Proving the ground-state spin of a square-planar d⁶ complex as the hopping varies

The cluster has seven orbitals and 10 electrons, with model parameters in eV:
- ion A: orbitals xz, yz, xy, z² and x²−y² at ε = −13.4, with x²−y² raised by 0.5; U = 4, J = 0.6
- ligand L: orbitals z² and x²−y² at ε = 0; no interaction
Each atom has Σ εᵢnᵢ + U Σ nᵢ↑nᵢ↓, plus Kanamori's (U − 5J/2)nᵢnⱼ − 2J Sᵢ·Sⱼ + J(c†ᵢ↑c†ᵢ↓cⱼ↓cⱼ↑ + h.c.) for each pair of its orbitals. The hopping −t Σσ (c†ᵢσ cⱼσ + h.c.) has t = 1.5 for A(z²)–L(z²); t = 2.55 for A(x²−y²)–L(x²−y²). Ligand orbitals are named after the d orbitals whose symmetry they share.

Let H(λ) be this Hamiltonian with every hopping multiplied by λ. E(S) is the finite model's lowest energy with 10 electrons and total spin S. Which spin is lowest at each point of 0.8 ≤ λ ≤ 2.4?

Lower bounds are rounded down, intervals where the spin is proved are rounded inwards, and those that contain a crossing outwards. Percentages come from the printed intervals.

Values on a grid prove nothing in between, but each E is a minimum of functions linear in λ, and so is concave. It therefore lies above the chord through any two lower bounds, between their points, and below the straight line ⟨H(λ)⟩ of any one trial state, whose slope is that state's hopping energy per unit λ. The lower bounds below come from verified Cholesky factorizations (the numbers of multiplets are 196 for S = 0, 210 for S = 1 and 35 for S = 2; 0.3 s in all), and the lines from the lowest state at each point, rounded upwards.

λ | E(0) ≥ | line above E(0) | E(1) ≥ | line above E(1) | E(2) ≥ | line above E(2)
0.8 | −42.0991 | −37.7456 − 5.4418λ | −42.9748 | −39.2369 − 4.6722λ | −43.8032 | −41.863 − 2.4251λ
1.15 | −44.1442 | −37.0363 − 6.1806λ | −44.7175 | −38.6977 − 5.2344λ | −44.7447 | −41.3926 − 2.9147λ
1.162 | −44.2185 | −37.0139 − 6.2λ | −44.7804 | −38.6809 − 5.249λ | −44.7798 | −41.3777 − 2.9277λ
1.5 | −46.3940 | −36.4297 − 6.6427λ | −46.6140 | −38.2472 − 5.5778λ | −45.8223 | −40.9918 − 3.2202λ
1.7 | −47.7424 | −36.1239 − 6.8343λ | −47.7442 | −38.0225 − 5.7185λ | −46.4793 | −40.7938 − 3.3443λ
2.4 | −52.6961 | −35.2433 − 7.2719λ | −51.8709 | −37.3817 − 6.0371λ | −48.9274 | −40.2438 − 3.6181λ

The lines above E(2) from λ = 0.8 and 1.15 meet at λ ≈ 0.9608, at a height of −44.1930. The nearest rival chord, under E(1), is at −43.7754 there and clears both ends too, so S = 2 on that whole interval. Between λ = 0.8 and 1.15, the chord under E(1) minus the line −41.863 − 2.4251λ above E(2) goes from 0.82828 to −0.065635, which gives S = 2 from 0.8 up to 1.124. Between λ = 1.5 and 1.162, the chord under E(2) minus the line −38.2472 − 5.5778λ above E(1) goes from 0.7916 to −0.0511964, which gives S = 1 from 1.5 down to 1.183. The points were chosen one at a time, each near the middle of a long stretch that was still open. Using every interval's chords and the lines from its two ends, they decide this much:

point added | proved | share of the range left open
0.8 and 2.4 | S = 2 on (0.8, 1.06); S = 0 on (1.92, 2.4) | 54%
1.5 | S = 2 on (0.8, 1.09); S = 1 on (1.21, 1.65); S = 0 on (1.78, 2.4) | 16%
1.7 | S = 2 on (0.8, 1.099); S = 1 on (1.207, 1.701); S = 0 on (1.703, 2.4) | 6.9%
1.15 | S = 2 on (0.8, 1.1607); S = 1 on (1.1628, 1.7011); S = 0 on (1.7022, 2.4) | 0.20%
1.162 | S = 2 on (0.8, 1.16169); S = 1 on (1.16182, 1.70114); S = 0 on (1.70212, 2.4) | 0.069%

The quintet and the triplet cross somewhere in 1.16169 ≤ λ ≤ 1.16182. At λ = 1.162 their lines' slopes are −2.9277 and −5.249, so raising λ favours the triplet. The triplet and the singlet cross somewhere in 1.70114 ≤ λ ≤ 1.70212. At λ = 1.7 their lines' slopes are −5.7185 and −6.8343, so raising λ favours the singlet.